Band bottom of a hexagonal array of antidots with space group P3̄m1

A particle in the infinite continuum has H = −∇²/(4π²) + V. The cell is spanned by two unit vectors 120° apart and a perpendicular one of length 1.6. With centres in fractional coordinates, V = 2 in balls of radius 0.3 centred at (1/3, 2/3, 1/3) and (2/3, 1/3, 2/3); and V = 0 elsewhere. Bound its least energy E₀.

Bounds are rounded outwards (lower ones down, upper ones up), and each term in a sum's upper bound is rounded up. Percentage widths come from the printed numbers.

The balls fill f = 2×(4π/3)×0.3³/(1.6×√3/2) ≈ 0.16324 of the cell. So ⟨V⟩ ≈ 0.32648, its variance is σ² ≈ 0.5464, and 0 ≤ E₀ ≤ 0.327. Wave vectors are listed in the reciprocal basis, so exp(2πi G·r) is periodic for integers G = (h, j, l), and |G|² = (4/3)[h² + hj + j² + (75/256)l²]. The ground state is periodic, and every wave but the constant has kinetic energy t = |G|² ≥ 0.390625. Temple's bound is ⟨V⟩ − σ²/(0.390625 − ⟨V⟩) ≥ −8.20, no better than min V. Capping all those t at 0.390625 lowers H to 0.390625 + V minus 0.390625 times the projector on the constant. So E is a lower bound if 0.390625 + V − E is positive, with harmonic mean at least 0.390625. At E = 0.054 that mean is 1/(0.16324/2.336625 + 0.83676/0.336625) ≈ 0.3913.

The Fourier coefficients are V(G) = V f F S, where F = 3(sin x − x cos x)/x³ at x = 2π|G| × radius, and S is the mean of exp(−2πi G·r) over the centres. Let w sum |V(G)|² over a set of equivalent G, so that by Parseval the w total σ². Off the constant, H ≥ t, so by the Schur complement any E below 0.390625 with Σ w/(t − E) ≤ ⟨V⟩ − E is a lower bound. Try E = −0.01, with F and w calculated from unrounded values:

G | count | t | x | F | S | w | w/(t + 0.01) ≤
(0, 0, 1) | 2 | 25/64 | 1.18 | 0.868 | −0.5 | 0.04015 | 0.1003
(1, 0, 0) | 6 | 4/3 | 2.18 | 0.600 | −0.5 | 0.05751 | 0.0429
(0, 0, 2) | 2 | 1.5625 | 2.36 | 0.544 | −0.5 | 0.0158 | 0.0101
(1, 0, 1) | 6 | 331/192 | 2.47 | 0.507 | −0.5 | 0.04114 | 0.0238
(0, 1, 1) | 6 | 331/192 | 2.47 | 0.507 | 1 | 0.1646 | 0.0950
(1, 0, 2) | 6 | 139/48 | 3.21 | 0.285 | 1 | 0.05192 | 0.0179
(0, 1, 2) | 6 | 139/48 | 3.21 | 0.285 | −0.5 | 0.0130 | 0.0045
(0, 0, 3) | 2 | 225/64 | 3.53 | 0.196 | 1 | 0.00818 | 0.0024

The remaining 0.1541, or 28% of σ², has t ≥ 4 and adds at most 0.0385. The total, 0.3354, is under ⟨V⟩ − E ≥ 0.3364, so E₀ ≥ −0.01, which is worse than 0.054, and even than min V.

Now keep all waves below t = Λ, and write [g] for a function's matrix in them. Schur's bound subtracts ([V²] − [V]²)/(Λ − E) from [V]. Capping the kinetic energy at Λ replaces [V] by [1/(Λ + V − E)]⁻¹ − Λ + E, since a positive g is at least [1/g]⁻¹. Either way, E is a lower bound if t plus that matrix has no eigenvalue below E.

waves | Λ | Ritz (upper) | Schur | capped | width/(⟨V⟩ − E₀) | time
1 | 0.391 | 0.33 | −0.39 | 0.05 | 165% | 5 ms
23 | 2.90 | 0.163 | 0.136 | 0.143 | 12% | 6 ms
43 | 4.39 | 0.160 | 0.144 | 0.148 | 7.1% | 9 ms
135 | 8.85 | 0.1584 | 0.1527 | 0.1533 | 3.0% | 30 ms
391 | 52/3 | 0.1570 | 0.1550 | 0.1552 | 1.1% | 0.3 s
989 | 31.1 | 0.15660 | 0.15584 | 0.15587 | 0.43% | 3.3 s

So 0.15587 ≤ E₀ ≤ 0.15660. The table's percentages take ⟨V⟩ − E₀ as 0.16988. From 135 waves on, the width falls about as Λ^−1.5. The Ritz state has kinetic energy 0.085, and 3.6% of its weight in the balls, which fill 16%.

Second-order perturbation theory has Σw/t ≈ 0.1028 + 0.0431 + 0.0101 + 0.0239 + 0.0955 + 0.0179 + 0.0045 + 0.0023, plus at most 0.0386. Its energy, in [−0.013, 0.027], is provably too low.

At other strengths:

V scaled by | ⟨V⟩ | capped, one wave | E₀ from 391 waves
−1 | −0.326 | −1.686 | [−0.8008, −0.7929]
0.25 | 0.082 | 0.037 | [0.0650, 0.0653]
1 | 0.326 | 0.054 | [0.1552, 0.1570]
4 | 1.306 | 0.061 | [0.2368, 0.2457]